Relaxation rate of a facilitated spin chain with a softened constraint

In equilibrium the sites of an infinite chain independently hold 0 or 1, with probabilities 2/3 and 1/3. Site i is redrawn at rate 1 if all of {i + 1, i + 2} are 1, and at rate 1/4 otherwise. Bound the generator's gap Δ.

All bounds are rounded outwards (lower ones down, upper ones up). The percentage width comes from the printed bounds, as does the percentage after “at least”, which is rounded down.

Minus the generator is H = Σhᵢ, where hᵢ = g(1 − average over site i), and the rate g depends on the context, which is written with a dot for that site. Comparison with independent sites gives Δ ≥ 1/4.

On 2 free sites (in parentheses) between fixed ones, the nonzero blocks of H are
(00,01,10,11)00 (and 1 more with this spectrum): [[2,−1,−1,0], [−2,3,0,−1], [−2,0,3,−1], [0,−2,−2,4]]/12, eigenvalues 0, 1/4 (×2), 1/2
(00,01,10,11)10: [[2,−1,−1,0], [−2,6,0,−4], [−2,0,3,−1], [0,−8,−2,10]]/12, characteristic polynomial x(4x − 1)(8x² − 12x + 3), eigenvalues 0, 1/4, (3 − √3)/4, (3 + √3)/4
(00,01,10,11)11: [[5,−4,−1,0], [−8,12,0,−4], [−2,0,6,−4], [0,−8,−8,16]]/12, characteristic polynomial x(x − 1)(4x² − 9x + 3), eigenvalues 0, (9 − √33)/8, 1, (9 + √33)/8

On 3 free sites, the slowest blocks of H are
(000,001,010,011,100,101,110,111)00 (and 1 more with this spectrum): [[3,−1,−1,0,−1,0,0,0], [−2,4,0,−1,0,−1,0,0], [−2,0,4,−1,0,0,−1,0], [0,−2,−2,8,0,0,0,−4], [−2,0,0,0,4,−1,−1,0], [0,−2,0,0,−2,5,0,−1], [0,0,−2,0,−2,0,5,−1], [0,0,0,−8,0,−2,−2,12]]/12, characteristic polynomial x(4x − 1)²(2x − 1)²(48x³ − 108x² + 66x − 11), eigenvalues 0, 1/4 (×2), 0.276, 1/2 (×2), 0.607, …
(000,001,010,011,100,101,110,111)10: [[3,−1,−1,0,−1,0,0,0], [−2,7,0,−4,0,−1,0,0], [−2,0,4,−1,0,0,−1,0], [0,−8,−2,14,0,0,0,−4], [−2,0,0,0,4,−1,−1,0], [0,−2,0,0,−2,8,0,−4], [0,0,−2,0,−2,0,5,−1], [0,0,0,−8,0,−8,−2,18]]/12, characteristic polynomial x(4x − 1)(8x² − 12x + 3)(384x⁴ − 1344x³ + 1416x² − 580x + 79), eigenvalues 0, 1/4, 0.287, (3 − √3)/4, 0.561, …

A short certificate, checked exactly, is M = 0.4{h₁,h₂} + 0.6{h₂,h₃} + {h₁,h₃} + ΣᵢΣ_P aᵢ(P) g(P) Pᵢ ≥ 0, where h = Σg(P) P, with one projector P for each context:
context | g | a₁, a₂, a₃ | g − Σa
·00 | 1/4 | 0.03, 0, 0.01 | 0.21
·01 | 1/4 | −0.1, 0.1, 0.04 | 0.21
·10 | 1/4 | 0, 0.02, 0.02 | 0.21
·11 | 1 | 0.55, 0.2, 0.04 | 0.21
The anticommutators have total weight 1 at each distance up to 2, as in H², and farther terms commute and have products ≥ 0. So the translates of M add up to at most H² − 0.21H, and Δ ≥ 0.21.

Upper bounds. A test function Σₓe^(ikx)uₓ gives Δ ≤ f/S, its Dirichlet form over its variance, per site. Below, [w] is 1 where the string w occurs and 0 elsewhere. For u = [00] at k = 0, f sums probability × rate × |change|² over one direction of each move that contributes: 0(1→0)0 4/27 × 1/6 × 4; 0(1→0)10 4/81 × 1/6 × 1; 0(1→0)11 2/81 × 2/3 × 1; 1(1→0)0 2/27 × 1/6 × 1. S is the Fourier sum of the covariances at all distances, and both come from unrounded values. The best few distinct bounds from each length of string, with k the best multiple of π/2 or π/3 for each u:
u | mean | covariance at distance 0, 1, … | k | S | f | Δ ≤
[0] | 2/3 | 2/9 | 0 | 2/9 | 2/27 | 1/3
[00] | 4/9 | 20/81, 8/81 | 0 | 4/9 | 11/81 | 11/36
[10] | 2/9 | 14/81, −4/81 | π | 22/81 | 7/81 | 7/22
[000] | 8/27 | 152/729, 80/729, 32/729 | 0 | 376/729 | 124/729 | 31/94
[010] | 4/27 | 92/729, −16/729, 8/729 | π | 140/729 | 43/729 | 43/140
[0000] | 16/81 | 1040/6561, 608/6561, 320/6561, 128/6561 | 0 | 3152/6561 | 1156/6561 | 289/788
[00000] | 32/243 | 0.114, 0.0704, 0.0412, 0.0217, … | 0 | 7840/19683 | 9664/59049 | 302/735
[000000] | 64/729 | 0.0801, 0.0508, 0.0313, 0.0183, … | 0 | 0.3079 | 0.1418 | 0.461
Optimizing u on 2, 3, 7, 9 sites (2, 4, 64, 256 parameters, 0.4 s) gives Δ ≤ 0.303, 0.2851, 0.282223, 0.282222.

Lower bounds. Let εₘ be the least nonzero level of m consecutive terms with the worst fixed boundary. Terms more than 2 apart commute, so their products are ≥ 0, and ‖h‖ ≤ 1. Squaring the block and adding its translates, as Knabe did, then gives Δ ≥ (mεₘ − 2²)/(m − 2), which no length below makes positive. More flexibly, a semidefinite program makes Σᵢⱼhᵢhⱼ/(m − |i − j|) − γΣhᵢ/m + Y⊗1 − 1⊗Y ≥ 0 on the block, where Y acts on the excited states of m − 1 terms, within each class of strings that they connect. Over all translates Y cancels and only distant products are missing, so H² ≥ γH and Δ ≥ γ.
m | largest matrix | εₘ ≥ | that boundary | unknowns in Y | γ | seconds
3 | 8 | 1/4 | …00 | 24 | 0.259 | 0.02
4 | 16 | 1/4 | …00 | 112 | 0.2807 | 0.03
5 | 32 | 1/4 | …00 | 480 | 0.28210 | 0.1
6 | 64 | 1/4 | …00 | 1984 | 0.282209 | 2
7 | 128 | 0.249999 | …00 | – | not run | 0.05
8 | 256 | 0.249999 | …00 | – | not run | 0.2

What mattered at m = 6. Each version of that inequality is limited by a worst block state (uncertified), whose products at distance 0, 1, … add up to about the best γ, in units of its energy. With Y = 0 it has ≈0, ≈0, ≈0, ≈0, 40, 60% of its energy on successive terms (averaged over degenerate states), whereas Y forces equal shares.
version | % of its energy in the leading contexts | products by distance | γ
Y = 0 | ·00: 47, ·10: 33, ·01: 20 | 0.250, ≈0, ≈0, ≈0, ≈0, ≈0 | 0.249
no products beyond distance 2 | ·00: 54, ·10: 22, ·01: 18, ·11: 6 | 0.295, −0.007, −0.010 | 0.2778
full | ·00: 54, ·10: 21, ·01: 18, ·11: 7 | 0.306, −0.014, −0.013, 0.002, 0.001, ≈0 | 0.282209

So 0.282209 ≤ Δ ≤ 0.282222, a width of 0.0046% of the upper bound. The level ε₈ ≤ 0.250001, with ≈0, ≈0, ≈0, ≈0, ≈0, ≈0, 40, 60% of its energy on successive terms (averaged over its degenerate states), lies at least 11% below Δ: the ends put it inside the bulk gap.